Ground-state bootstrap of a loop of three Josephson junctions

Superconducting islands 1 and 2 and the ground, 0, are joined by the junctions 1–0, 1–2 (area 2, flux phase π/2) and 2–0 (area 0.75). A junction of the default area, 1, has capacitance C and Josephson energy 10, in units of e²/2C. A further capacitance C joins 2–0. H = 4nᵀc⁻¹n + V, where c is the capacitance matrix in units of C, nⱼ = −i ∂/∂φⱼ counts Cooper pairs, with no cut-off, and
  V = −10 cos φ₁ − 7.5 cos φ₂ + 20 sin(φ₁ − φ₂).
Bound the ground energy E₀ on both sides.

Bounds, including derived ones, are rounded outwards (lower ones down, upper ones up). Gaps and growth factors come from the printed numbers.

Here c = [3, −2; −2, 3.75], so the charging energy is (60n₁² + 64n₁n₂ + 48n₂²)/29. For an angle θ, write i[H, θ] = 2κm with [θ, m] = i, and V′ = i[m, V]. The stationarity of m sin tθ is the recursion 2κt⟨m cos tθ m⟩ = ⟨V′ sin tθ⟩ − ½κt³⟨cos tθ⟩. For instance, at t = 1:
  θ = φ₁: κ = 60/29, m = (15n₁ + 8n₂)/15, V′ = (30 sin φ₁ + 12 sin φ₂ + 28 cos(φ₁ − φ₂))/3
    ⟨m cos θ m⟩ = (435 − 90⟨cos φ₁⟩ + 406⟨sin φ₂⟩ − 435⟨cos 2φ₁⟩ − 174⟨cos(φ₁ + φ₂)⟩ + 174⟨cos(φ₁ − φ₂)⟩ + 406⟨sin(2φ₁ − φ₂)⟩)/360
  θ = φ₁ − φ₂: κ = 44/29, m = (7n₁ − 4n₂)/11, V′ = (70 sin φ₁ − 30 sin φ₂ + 220 cos(φ₁ − φ₂))/11
    ⟨m cos θ m⟩ = (435⟨cos φ₁⟩ + 1015⟨cos φ₂⟩ − 242⟨cos(φ₁ − φ₂)⟩ − 1015⟨cos(2φ₁ − φ₂)⟩ − 435⟨cos(φ₁ − 2φ₂)⟩ + 3190⟨sin(2φ₁ − 2φ₂)⟩)/968
  θ = φ₂: κ = 48/29, m = (2n₁ + 3n₂)/3, V′ = (40 sin φ₁ + 45 sin φ₂ − 40 cos(φ₁ − φ₂))/6
    ⟨m cos θ m⟩ = (1305 − 1160⟨sin φ₁⟩ − 288⟨cos φ₂⟩ − 1160⟨cos(φ₁ + φ₂)⟩ + 1160⟨cos(φ₁ − φ₂)⟩ − 1305⟨cos 2φ₂⟩ + 1160⟨sin(φ₁ − 2φ₂)⟩)/1152

For a real periodic F, H is the local energy ε = (H exp F)/exp F plus a positive form in the operators ∂ⱼ − ∂ⱼF. Take
  F = cos φ₁ + 0.9 cos φ₂ − 2.2 sin(φ₁ − φ₂)
  ∂₁F = −sin φ₁ − 2.2 cos(φ₁ − φ₂)
  ∂₂F = −0.9 sin φ₂ + 2.2 cos(φ₁ − φ₂)
  ε = (−7796 − 11500 cos φ₁ + 1584 sin φ₁ − 8715 cos φ₂ − 3080 sin φ₂ + 1500 cos 2φ₁ + 1440 cos(φ₁ + φ₂) − 1440 cos(φ₁ − φ₂) + 24160 sin(φ₁ − φ₂) + 972 cos 2φ₂ − 3080 sin(2φ₁ − φ₂) − 1584 sin(φ₁ − 2φ₂) − 5324 cos(2φ₁ − 2φ₂))/1450
A sum of squares proves ε ≥ −27.4, so E₀ ≥ −27.4. With more harmonics,
  F = 0.99 cos φ₁ + 1.15 cos φ₂ + 0.39 sin φ₂ − 2.72 sin(φ₁ − φ₂) − 0.03 sin(2φ₁ − φ₂) + 0.16 cos(2φ₁ − 2φ₂)
  ε = (−1149415 − 1267240 cos φ₁ + 250240 sin φ₁ − 811500 cos φ₂ − 279936 sin φ₂ + 147951 cos 2φ₁ − 2760 sin 2φ₁ + 182160 cos(φ₁ + φ₂) + 61776 sin(φ₁ + φ₂) − 182160 cos(φ₁ − φ₂) + 2184956 sin(φ₁ − φ₂) + 140448 cos 2φ₂ + 107640 sin 2φ₂ − 29440 cos(2φ₁ − φ₂) − 410976 sin(2φ₁ − φ₂) − 129216 cos(φ₁ − 2φ₂) − 250240 sin(φ₁ − 2φ₂) − 13068 sin(3φ₁ − φ₂) − 672088 cos(2φ₁ − 2φ₂) + 2760 sin(2φ₁ − 2φ₂) + 14976 cos(3φ₁ − 2φ₂) + 29440 cos(2φ₁ − 3φ₂) − 9984 sin(2φ₁ − 3φ₂) − 360 cos(4φ₁ − 2φ₂) − 191488 sin(3φ₁ − 3φ₂) − 3456 sin(4φ₁ − 3φ₂) + 11264 cos(4φ₁ − 4φ₂))/145000
Now ε ≥ −26.64, so E₀ ≥ −26.64.

At level L, an operator O combines products of up to L of V's exponentials, and of up to L − 1 with one nⱼ. Every state has ⟨O†O⟩ ≥ 0, and the ground state is stationary and has ⟨O†[H, O]⟩ ≥ 0 too. The least and greatest ⟨H⟩ that they allow bound E₀, by exactly checked semidefinite duals. The gap is from the lower bound to the best trial energy, relative to the zero-point energy, E₀ − min V ≈ 7.15.

L | operators | lower, from ⟨O†O⟩ alone | lower | upper | gap | seconds
1 | 9 | −26.49 | −26.45 | none | 0.044 | 0.07
2 | 33 | −26.1437 | −26.13889 | −25.80 | 1.0×10⁻⁴ | 1

Trial states give E₀ ≤ −23.81 (a product state) and E₀ ≤ −26.13817 (all |nⱼ| ≤ 15). With constraints left out at level 2:

restriction | lower | distance from the best trial energy grows by
no exponential multiplies an nⱼ | −26.173 | ×48
⟨O†[H, O]⟩ ≥ 0 only at level 1, stationarity kept | −26.1432 | ×7.0
no product of two exponentials | −26.1478 | ×13
no new operator uses φ₁ − φ₂ | −26.1431 | ×6.8
no new operator uses φ₂ | −26.1408 | ×3.7

The constraints bound other means too. The last two columns are uncertified.

mean of | certified at level 2, with ⟨H⟩ ≤ the trial energy | an optimum of ⟨O†O⟩ ≥ 0 at level 1 | product state
cos φ₁ | [0.73217, 0.73234] | 0.73 | 0.77
sin(φ₁ − φ₂) | [−0.88018, −0.88010] | −0.88 | −0.78
cos φ₂ | [0.62237, 0.62253] | 0.62 | 0.66
n₁² | [1.52455, 1.52528] | 1.39 | 1.19
n₁n₂ | [−1.05329, −1.05261] | −0.98 | 0 within 10⁻⁴
cos(φ₁ − φ₂) | [0.22481, 0.22488] | 0.23 | 0.23
n₂² | [1.58517, 1.58617] | 1.44 | 1.25

With a flux phase of 0 on junction 1–2 instead, level 2 and a trial state put E₀ in [−29.82496, −29.82405], lower by at least 3.68. With a flux phase of π on junction 1–2 instead, level 2 and a trial state put E₀ in [−17.9286, −17.9234], higher by at least 8.20. The harmonic approximation min V + ½Σω, with min V ≈ −33.285 and ω ≈ 6.12, 8.63, gives −25.91, which is provably too high.